Local energies of the spin-1 Ising trimerized chain with a field along x

Each cell n ∈ ℤ has spins aₙ, bₙ and cₙ of length 1 (ħ = 1), and

H = Σₙ [−aᶻₙbᶻₙ − bᶻₙcᶻₙ − 0.5 cᶻₙaᶻₙ₊₁ − aˣₙ − bˣₙ − cˣₙ].

Bound the ground-state energy per cell, e, by Barta's inequality with Jastrow functions.

Bounds are rounded outwards (lower ones down, upper ones and ⟨H⟩ up). Gaps come from the printed bounds.

No off-diagonal element in the z basis is positive. The ground state is then nonnegative, so for any ψ > 0, e is an average of the local energy Hψ/ψ per cell over configurations, and at least its minimum. For spins of length s and z component m, put ψ = φ Π √binomial(2s, s + m). A step from m to m ± 1 then contributes s ∓ m in place of a square root. A pattern lists the sites in the order a₁, b₁, c₁, a₂, … and repeats. In patterns, +, 0 and − are m = 1, 0 and −1.

For φ = 1 the local energy is −5.5 on +++, −4 on ++0, −2.5 on ++− and −3.5 on +0+, and a search of all patterns finds nothing lower than −5.5.

For φ = Πₙ u^((aᶻₙ)² + (bᶻₙ)² + (cᶻₙ)²), lowering aᶻₙ multiplies φ by u^(−2aᶻₙ + 1); lowering bᶻₙ, by u^(−2bᶻₙ + 1); lowering cᶻₙ, by u^(−2cᶻₙ + 1) (with the values before the move).

pattern | local energy | at u = 3/2
+++ | −2.5 − 3u⁻¹ | −4.5000
++0 | −1 − 2u⁻¹ − u | −3.8333
++− | 0.5 − 3u⁻¹ | −1.5000
+0+ | −0.5 − 2u⁻¹ − u | −3.3333
000 | −3u | −4.5000

Each piece of the local energy depends on at most two consecutive spins, so a configuration is a path through overlapping words, and the lowest is a cycle. The table shows a few, including the lowest from a search of them all, the pattern +++, so e ≥ −4.5.

For φ = Πₙ u^((aᶻₙ)² + (cᶻₙ)²) v^(aᶻₙbᶻₙ + bᶻₙcᶻₙ) w^((bᶻₙ)²) t^(cᶻₙaᶻₙ₊₁), lowering aᶻₙ multiplies φ by u^(−2aᶻₙ + 1) v^(−bᶻₙ) t^(−cᶻₙ₋₁); lowering bᶻₙ, by v^(−aᶻₙ − cᶻₙ) w^(−2bᶻₙ + 1); lowering cᶻₙ, by u^(−2cᶻₙ + 1) v^(−bᶻₙ) t^(−aᶻₙ₊₁).

pattern | local energy | at u = 7/6, v = 3/2, w = 5/4, t = 7/5
+++ | −2.5 − 2u⁻¹v⁻¹t⁻¹ − v⁻²w⁻¹ | −3.6719
++0 | −1 − u⁻¹v⁻¹ − v⁻¹w⁻¹ − 0.5(uv⁻¹t⁻¹ + uvt) | −3.6075
++− | 0.5 − u⁻¹v⁻¹t − u⁻¹vt − w⁻¹ | −2.9000
+0+ | −0.5 − 2u⁻¹t⁻¹ − 0.5(v⁻²w + v²w) | −3.4085
000 | −w − 2u | −3.5833
+++0+0 | −1 − u⁻¹v⁻¹ − 0.5(v⁻²w⁻¹ + w⁻¹ + uv⁻¹t⁻¹ + uvt) | −3.6520
+0+0+0 | −u⁻¹ − 0.25(v⁻²w + v²w) − 0.5(w⁻¹ + uv⁻¹t⁻¹ + uvt) | −3.6019

With words of three spins, the search finds no cycle below the pattern +++, so e ≥ −3.6719.

A matrix-product state of bond dimension 32 gives e ≤ −3.444. Each row below optimizes one factor for every product of z components of its type and of even degree. Distances count places in the order above. The factors printed above were simplified, so a row of the same type can do better. A gap is the distance to −3.444 as a fraction of |e| ≈ 3.444.

products | factors | e ≥ | gap | some lowest patterns | ⟨H⟩ in ψ | time
one site | 3 | −4.5 | 31% | +++, 000 | −2.769 | 0.01 s
pairs, distance ≤ 1 | 6 | −3.642 | 5.7% | +++, 000, +++0+0 | −3.353 | 0.02 s
pairs, distance ≤ 2 | 9 | −3.588 | 4.2% | +++, ++0, 0++ | −3.377 | 0.07 s
pairs, distance ≤ 3 | 12 | −3.572 | 3.7% | +++, +++0++++0, +++00++00 | −3.384 | 0.1 s
pairs, distance ≤ 4 | 15 | −3.563 | 3.5% | 0++, −−0, +++−−− | not computed | 1 s
degree ≤ 4, distance ≤ 1 | 9 | −3.625 | 5.3% | +++, 000, −−− | −3.369 | 0.04 s
degree ≤ 4, distance ≤ 2 | 24 | −3.518 | 2.1% | +++, ++−, +0+ | −3.409 | 0.5 s

So local energies and that state give −3.518 ≤ e ≤ −3.444. The lower bound comes from the optimized factors of the row “degree ≤ 4, distance ≤ 2”, by a separate certificate that is not printed. For comparison, locally translation-invariant density matrices on four spins give e ≥ −3.489 (0.06 s), a gap of 0.045, which is 1.6 times narrower than the 0.074 of local energies. Altogether, with those density matrices, −3.489 ≤ e ≤ −3.444.